The mixture A₄B₂C in a two-dimensional trap, with Gaussian forces

Four bosons A of mass 2, two bosons B of mass 1 and one particle C of mass 1 move in ℝ², each with p²/2m + ½mx² (ħ = ω = 1). A pair at distance r has V = 0.4 exp(−r²/4) for AA, V = 0.2 exp(−r²/4) for AB, V = −0.6 exp(−r²/4) for AC, V = 0 for BB and V = 0.2 exp(−r²/4) for BC. E is the ground-state energy.

Bounds, including those on the pairs' levels, are rounded outwards (lower ones down, upper ones up). The gap and percentages come from the printed numbers.

The total mass is 8 + 2 + 1 = 11. Post's identity makes H − 1 a sum of pair terms ½wp² + ½kr² + V, with k = mm′/11 and w = (m + m′)²/(11mm′). Bazley's projection certifies their levels.
pair | number | k | w | √(wk) | first order | level ≥
AA | 6 | 4/11 | 4/11 | 0.3636 | 0.3636 + 0.3200 | 0.6771
AB | 8 | 2/11 | 9/22 | 0.2727 | 0.2727 + 0.1455 | 0.4149
AC | 4 | 2/11 | 9/22 | 0.2727 | 0.2727 − 0.4364 | −0.1853
BB | 1 | 1/11 | 4/11 | 0.1818 | 0.1818 + 0 | 0.1818
BC | 2 | 1/11 | 4/11 | 0.1818 | 0.1818 + 0.1333 | 0.3086
So E ≥ 1 + 6 × 0.6771 + 8 × 0.4149 − 4 × 0.1853 + 0.1818 + 2 × 0.3086 = 8.4396.

The internal kinetic energy of A₄ and B₂ can be reshared, since any normalized mix of pᵢ − P/N, pⱼ − P′/N′ and two species' relative momentum is conjugate to r, with P and P′ their total momenta. A share s from N bosons of total mass M gives like pairs w = 4s/M, and n unlike pairs √w = Σ√(s(N − 1)²/Mn) + √((M + M′)²/11MM′n). A gives 0.608 (was 8/11) to AA, 0.167 (was 2/11) to AB and 0.225 (was 1/11) to AC; B gives 0.694 (was 8/11) to AB, 0.237 (was 2/11) to BB and 0.069 (was 1/11) to BC (0.57 s to optimize).
pair | w, rounded down | √(wk) | first order | level ≥
AA | 0.608 × 1/2 ≥ 0.30400 | 0.3325 | 0.3325 + 0.3256 | 0.6516
AB | [√(0.167 × 9/64) + √(0.694 × 1/16) + √(25/352)]² ≥ 0.39440 | 0.2678 | 0.2678 + 0.1462 | 0.4106
AC | [√(0.225 × 9/32) + √(81/352)]² ≥ 0.53474 | 0.3118 | 0.3118 − 0.4200 | −0.1302
BB | 0.237 × 2 ≥ 0.47400 | 0.20758 | 0.2076 + 0 | 0.2075
BC | [√(0.069 × 1/4) + √(9/44)]² ≥ 0.34059 | 0.1760 | 0.1760 + 0.1348 | 0.3041
Now E ≥ 1 + 6 × 0.6516 + 8 × 0.4106 − 4 × 0.1302 + 0.2075 + 2 × 0.3041 = 8.4893.

From above take exp(−½Σar²), with a = 0.3 for AA, 0.15 for AB, 0.26 for AC, 0.092 for BB and 0.068 for BC. A pair has ⟨r²⟩ = R and ⟨exp(−r²/4)⟩ = (1 + R/4)^(−1), where R is its resistance in a network of conductances a. Modes within A have stiffness 4 × 0.3 + 2 × 0.15 + 1 × 0.26 = 1.76 and within B have stiffness 4 × 0.15 + 2 × 0.092 + 1 × 0.068 = 0.852. Energies are rounded up.
pair | R | (1/2)a(1/m + 1/m′) | (1/2)kR | ⟨V⟩ | all such pairs
AA | 2/1.76 ≈ 1.1364 | 0.15000 | 0.20662 | 0.31151 | 4.00878
AB | (3/4)/1.76 + (1/2)/0.852 + 1/1.3203 ≈ 1.7704 | 0.11250 | 0.16095 | 0.13864 | 3.29672
AC | (3/4)/1.76 + 1/1.1622 ≈ 1.2866 | 0.19500 | 0.11697 | −0.45397 | −0.56800
BB | 2/0.852 ≈ 2.34742 | 0.09200 | 0.10671 | 0 | 0.19871
BC | (1/2)/0.852 + 1/0.6931 ≈ 2.0296 | 0.06800 | 0.09226 | 0.13268 | 0.58588
With the centre of mass, E ≤ 8.5221.

So 8.4893 ≤ E ≤ 8.5221. The gap 0.0328 is 0.65% of the trial state's Σ|⟨V⟩| = 5.06, and resharing closed 60% of Post's. Gaussians of the unrounded widths overshoot the reshared levels by totals of 0.0017 for AA, 0.0030 for AB, 0.0041 for AC, 0.0002 for BB and 0.0095 for BC, leaving 0.0143 for the trial state's extra kinetic energy and rounding. Repulsion wins, as E is above the free 7.

Changing only AB gives:
V for AB | A's share to AB | Post | reshared | upper
−0.2 exp(−r²/4) | 0.265 | 6.116 | 6.183 | 6.221
0.1 exp(−r²/4) | 0.192 | 7.877 | 7.926 | 7.959
0.4 exp(−r²/4) | 0.12 | 9.515 | 9.579 | 9.619